Moment bounds for a linear bridge between two e_g¹ ions

The cluster has five orbitals and four electrons, with model parameters in eV:
- ions A and B: orbitals z² and x²−y² at ε = 0.4, with x²−y² raised by 0.5; U = 5, J = 0.8
- ligand L: orbital z at ε = 0; no interaction
Each atom has Σ εᵢnᵢ + U Σ nᵢ↑nᵢ↓, plus Kanamori's (U − 5J/2)nᵢnⱼ − 2J Sᵢ·Sⱼ + J(c†ᵢ↑c†ᵢ↓cⱼ↓cⱼ↑ + h.c.) for each pair of its orbitals. The hopping −t Σσ (c†ᵢσ cⱼσ + h.c.) has t = 1.2 for A(z²)–L(z) and B(z²)–L(z).

E(S) is this finite model's lowest energy with total spin S, measured from 0.8 eV, the rounded minimum without hopping. Do high-degree operators on single atoms or bilinears between atoms give the better lower bound?

Bounds are rounded outwards (lower ones down, upper ones up). Gaps and percentages come from the printed numbers, and those marked ≤ are rounded up.

Writing n(s) for n electrons with spin s, the interacting atoms have these lowest energies at and near their fillings:
- A and B: 0(0) at 0; 1(1/2) at 0.4; 2(0) at 5.357; 2(1) at 3.9

Without hopping, a lowest state has 1(1/2) on A, 2(0) on L and 1(1/2) on B, at 0.4 + 0.4. With it, numerical eigenvectors give E(0) ≤ −0.59613, E(1) ≤ −0.53846 and E(2) ≤ 3.2351. For certified lower bounds we minimize ⟨H⟩ over symmetric moments that make ⟨X†Y⟩ positive semidefinite for X and Y in one list for the whole cluster, in a state annihilated by Σnᵢ − 4, by the total Sᶻ − S and S⁺, and by operators that lead to an impossible sector. The list always has 1, c, c† and the bilinears within each atom.

One route adds the bilinears between atoms, which gives the D, Q and G conditions. The other makes each interacting atom's density matrix positive, and adds the spin-½ parts of its cubic operators c†cc and quintic ones c†c†ccc, with adjoints, in which just one orbital, a hopping one, appears an odd number of times. For example, with A's orbitals numbered in order, the commutator of c₁↑ with that atom's energy is 0.4c₁↑ + 5n₁↓c₁↑ + 2.6n₂↑c₁↑ + 3.4n₂↓c₁↑ − 0.8S⁻₂c₁↓ + 0.8c†₁↓c₂↓c₂↑. Spin dressing adds Sᶻc↑ + S⁻c↓, with an ion's spin and another atom's hopping electron.

constraints | moments for each S | seconds | E(0) ≥ | E(1) ≥ | gap/|E(0)|
atomic density matrices | 29, 52 | 0.1 | −1.376 | −1.030 | 131%
those + cubic | 47, 88 | 0.2 | −0.850 | −0.5702 | 43%
those + cubic + quintic | 81, 156 | 0.4 | −0.788 | −0.5503 | 32%
DQG | 44, 91 | 0.2 | −0.5973 | −0.5440 | 0.20%
DQG + atomic density matrices | 47, 96 | 0.2 | −0.5973 | −0.5440 | 0.20%
both routes | 91, 184 | 0.5 | −0.59670 | −0.5406 | 0.096%
both + spin dressing | 111, 229 | 0.6 | −0.59641 | −0.53941 | 0.047%

For the singlet, which hopping takes down to −0.596 eV, the atomic route leaves 164 times the gap that DQG does. The trial states put the triplet 57.67 meV above the singlet, and the table proves at least 56.72 meV. These are some uncertified optimal moments for S = 0, each rounded on its own, where a hop is Σσ (c†c + h.c.).

mean of | first row | with cubic | DQG | last row | trial state, symmetrized
electrons in A(z²) | 1.000 | 0.903 | 1.054 | 1.056 | 1.057
electrons in A(x²−y²) | 0.141 | 0.212 | 0.006 | 0.004 | 0.003
electrons in L(z) | 1.718 | 1.770 | 1.878 | 1.879 | 1.880
spin squared on A | 0.926 | 0.822 | 0.697 | 0.697 | 0.696
hop A(z²)–L(z) | 0.985 | 0.802 | 0.534 | 0.532 | 0.531
spin product of A and B | −0.865 | −0.773 | −0.655 | −0.655 | −0.655

Scaling every hopping changes the comparison as follows.

S | factor | E(S) ≤ | with cubic | gap | DQG | gap
0 | 0.25 | −0.034207 | −0.0461 | 35% | −0.034241 | 0.099%
0 | 0.5 | −0.13965 | −0.1911 | 37% | −0.13983 | 0.13%
0 | 2 | −3.1021 | −3.507 | 13% | −3.1216 | 0.63%
0 | 4 | −9.3517 | −9.811 | 4.9% | −9.3688 | 0.18%
1 | 0.25 | −0.033744 | −0.033747 | ≤0.01% | −0.033745 | ≤0.01%
1 | 0.5 | −0.13249 | −0.13253 | ≤0.04% | −0.13250 | ≤0.01%
1 | 2 | −3.09093 | −3.204 | 3.7% | −3.09097 | ≤0.01%
1 | 4 | −9.33725 | −9.4222 | 0.91% | −9.33726 | ≤0.01%